Proving the ground-state spin of two tetrahedra that share a corner as a hopping varies

The seven sites have one orbital each, and the 12 bonds are 1–2–3–4, 5–6–7, 1–3, 1–4, 1–5, 1–6, 1–7, 2–4 and 5–7. The Hamiltonian is H = −t Σ hᵢⱼ + Σ εᵢnᵢ + U Σ nᵢ↑nᵢ↓, where hᵢⱼ = Σσ (c†ᵢσ cⱼσ + h.c.) hops along a bond. Here t = −1 and U = 8, so energies are in units of |t|. The site energy εᵢ is −3 on sites 2, 3, 4, 5, 6 and 7, and 0 elsewhere.

Let H(λ) be this Hamiltonian with the hopping on 2–3, 2–4, 3–4, 5–6, 5–7 and 6–7 multiplied by λ. E(S) is the finite model's lowest energy with six electrons and total spin S. Which spin is lowest at each point of 0.6 ≤ λ ≤ 1.6?

Lower bounds are rounded down, intervals where the spin is proved are rounded inwards, and those that contain a crossing outwards. Percentages come from the printed intervals.

Values on a grid prove nothing in between, but each E is a minimum of functions linear in λ, and so is concave. It therefore lies above the chord through any two lower bounds, between their points, and below the straight line ⟨H(λ)⟩ of any one trial state, whose slope is that state's hopping energy on the scaled bonds per unit λ. The lower bounds below come from verified Cholesky factorizations (the numbers of multiplets are 490 for S = 0 and 588 for S = 1; 1.1 s in all), and the lines from the lowest state at each point, rounded upwards.

λ | E(0) ≥ | line above E(0) | E(1) ≥ | line above E(1) | other spins ≥
0.6 | −20.0921 | −19.5578 − 0.8903λ | −20.0419 | −19.5202 − 0.8693λ | −19.9291
0.9 | −20.3800 | −19.4526 − 1.0303λ | −20.3358 | −18.8505 − 1.6502λ | −20.1943
0.965 | −20.4480 | −19.4236 − 1.0614λ | −20.4470 | −18.7381 − 1.7707λ | −20.3063
1 | −20.4854 | −19.407 − 1.0783λ | −20.5101 | −18.6746 − 1.8354λ | −20.3703
1.1 | −20.6990 | −18.124 − 2.3407λ | −20.7029 | −18.4822 − 2.0186λ | −20.5665
1.115 | −20.7343 | −18.0873 − 2.3739λ | −20.7333 | −18.452 − 2.0459λ | −20.5977
1.2 | −20.9440 | −17.8739 − 2.5583λ | −20.9138 | −18.2749 − 2.1989λ | −20.7826
1.4 | −21.4971 | −17.3434 − 2.9668λ | −21.4457 | −17.2141 − 3.0225λ | −21.2715
1.6 | −22.1284 | −16.785 − 3.3395λ | −22.0880 | −16.6584 − 3.3934λ | −21.8307

The lines above E(0) from λ = 0.6 and 0.9 meet at λ ≈ 0.7514, at a height of −20.2268. The nearest rival chord, under E(1), is at −20.1902 there and clears both ends too, so S = 0 on that whole interval. Between λ = 1.2 and 1.115, the chord under E(1) minus the line −17.8739 − 2.5583λ above E(0) goes from 0.03006 to −0.0068955, which gives S = 0 from 1.2 down to 1.131. Between λ = 1 and 1.1, the chord under E(0) minus the line −18.6746 − 1.8354λ above E(1) goes from 0.0246 to −0.00546, which gives S = 1 from 1 up to 1.081. The points were chosen one at a time, each near the middle of a long stretch that was still open. Using every interval's chords and the lines from its two ends, they decide this much:

point added | proved | share of the range left open
0.6 and 1.6 | S = 0 on (0.6, 0.64) and (1.57, 1.6) | 93%
1 | S = 0 on (0.6, 0.77) and (1.55, 1.6); S = 1 on (0.98, 1.02) | 74%
1.2 | S = 0 on (0.6, 0.77), (1.15, 1.27) and (1.51, 1.6); S = 1 on (0.98, 1.05) | 55%
1.4 | S = 0 on (0.6, 0.77) and (1.15, 1.6); S = 1 on (0.98, 1.05) | 31%
0.9 | S = 0 on (0.6, 0.96) and (1.15, 1.6); S = 1 on (0.97, 1.05) | 11%
1.1 | S = 0 on (0.6, 0.962) and (1.118, 1.6); S = 1 on (0.969, 1.108) | 1.7%
1.115 | S = 0 on (0.6, 0.9626) and (1.1125, 1.6); S = 1 on (0.9686, 1.1113) | 0.72%
0.965 | S = 0 on (0.6, 0.9661) and (1.1125, 1.6); S = 1 on (0.9667, 1.1113) | 0.18%

The singlet and the triplet cross somewhere in 0.9661 ≤ λ ≤ 0.9667. At λ = 0.965 their lines' slopes are −1.0614 and −1.7707, so raising λ favours the triplet. The triplet and the singlet cross somewhere in 1.1113 ≤ λ ≤ 1.1125. At λ = 1.115 their lines' slopes are −2.0459 and −2.3739, so raising λ favours the singlet.